Closed-form bounds for a C₂₁H₁₅ radical with four hexagons in the Hubbard model

The molecule is C₂₁H₁₅, with the SMILES [CH2]c1ccc2c(c1)cc(-c1ccccc1)c1ccccc12. Its 21 carbons, numbered in that order, have one π orbital each, and the 24 bonds are 1–2–…–7, 8–9–…–15, 16–17–18–19–20–21, 2–7, 5–21, 6–8, 9–16, 10–15 and 16–21. The Hamiltonian is H = −t Σ hᵢⱼ + U Σ nᵢ↑nᵢ↓, where hᵢⱼ = Σσ (c†ᵢσ cⱼσ + h.c.) hops along a bond. Here t = 1 and U = 4, so energies are in units of t.

We bracket E₀, the lowest energy of this finite lattice model with 21 π electrons, from the bond graph and its spectrum. Working figures are rounded, while bounds come from interval arithmetic.

Bounds are rounded outwards (lower ones down, upper ones up), and working figures to the nearest. Gaps and percentages come from the printed bounds, and a percentage after “at least” is rounded down.

The graph is bipartite, with the 11 atoms 1, 3, 5, 7, 8, 10, 12, 14, 16, 18 and 20 on one sublattice and 10 on the other, so by Lieb's theorem the ground state has spin 1/2. Its adjacency matrix A has one zero eigenvalue, and the others are ±x, where y = x² solves y¹⁰ − 24y⁹ + 242y⁸ − … + 184 = 0. So x = 2.50616, 2.13839, 1.99062, 1.60948, 1.45881, 1.19331, 1 (twice), 0.88084 and 0.51521. Dropping the repulsion gives E₀ ≥ −2Σx ≥ −28.586.

At half filling the repulsion equals 2Σ(nᵢ − 1)². Shared equally among each atom's bonds, it leaves 24 dimers, whose lowest states are singlets at w/2 − √(w²/4 + 4), with w the mean of 4/degree over the two ends.

degrees | bonds | w | energy ≥
1 and 3 | 1 | 8/3 | −1.0704
2 and 2 | 8 | 2 | −1.2361
2 and 3 | 10 | 5/3 | −1.3334
3 and 3 | 5 | 4/3 | −1.4416

These add up to −31.5012, worse than dropping the repulsion. Give each atom all of its repulsion and half of each hop. Its d neighbours act as one orbital with hopping √d/2, so that star's lowest energy is 1 − √(1 + d). With one of degree 1, 13 of degree 2 and seven of degree 3, E₀ ≥ −0.4143 − 13×0.7321 − 7×1.0000 = −16.9316.

Langer and Mattis's bound splits H − 21 by spin, into two copies of Tσ + Σsᵢ(nᵢσ − ½), where Tσ is one spin's hopping and sᵢ = 2nᵢ,−σ − 1 = ±1 is conserved. With s the diagonal matrix of those signs, each is at least −½tr√(A² + 1 − (As + sA)). Changing sign on one sublattice reverses only the last term, so by concavity it can be dropped:
E₀ ≥ 21 − tr√(A² + 1) ≈ 21 − 2(2.6983 + 2.3607 + 2.2277 + 1.8948 + 1.7687 + 1.5569 + 2×1.4142 + 1.3326 + 1.1249) − 1 = −15.5860, and the certified bound is E₀ ≥ −15.587.

For upper bounds, let the two spins fill the negative levels of −A with opposite staggered potentials ±Δ. At Δ = 1.5, with ω = √(x² + Δ²), each eigenvalue ±x contributes −x²/ω to the hopping energy and Δ/ω to the total staggered moment.

x | eigenvalues | ω | x²/ω | Δ/ω
2.50616 | 2 | 2.921 | 2.150 | 0.514
2.13839 | 2 | 2.612 | 1.751 | 0.574
1.99062 | 2 | 2.493 | 1.589 | 0.602
1.60948 | 2 | 2.200 | 1.177 | 0.682
1.45881 | 2 | 2.092 | 1.017 | 0.717
1.19331 | 2 | 1.917 | 0.743 | 0.782
1.00000 | 4 | 1.803 | 0.555 | 0.832
0.88084 | 2 | 1.740 | 0.446 | 0.862
0.51521 | 2 | 1.586 | 0.167 | 0.946
0.00000 | 1 | 1.500 | 0.000 | 1.000

The hopping energy is −20.300, and the moment per atom is m = 0.7470. Each atom's double occupancy is (1 − mᵢ²)/4, and uneven moments only lower the total, so this spin-density wave's repulsion is at most 21(1 − m²) ≈ 9.282, and E₀ ≤ −11.018. A self-consistent unrestricted determinant reaches −11.068, with |n↑ − n↓| = 0.89 (1), 0.78 (7), 0.77 (3, 8), 0.76 (4, 11, 12, 13, 14, 15, 17, 18, 19, 20), 0.68 (5, 9, 10, 21) and 0.67 (2, 6, 16) on the atoms in brackets.

A product of singlets puts the six-electron ground state on the hexagons {2, 3, 4, 5, 6, 7}, {10, 11, 12, 13, 14, 15} and {16, 17, 18, 19, 20, 21} (at most −3.6687 each) and the two-electron one on 8–9 (2 − √8 = −0.8284), and leaves one electron on atom 1. The other five bonds average to zero, so E₀ ≤ −11.834.

With the product of singlets, −15.587 ≤ E₀ ≤ −11.834, a gap of 32% of that state's binding energy from separate atoms. A matrix-product state of bond dimension 200 reaches −13.451, so at least 43% of that gap is on the upper side. Redoing the closed-form constructions at other U gives:

U | E₀ ≥ | ≤ spin-density wave | ≤ product of singlets | gap to the best of these
0.5 | −26.220 | −25.966 | −23.591 | 0.98%
1 | −24.112 | −23.355 | −21.364 | 3.2%
2 | −20.585 | −18.205 | −17.464 | 13%
8 | −10.102 | −5.861 | −6.616 | 53%
16 | −5.686 | −2.982 | −3.427 | 66%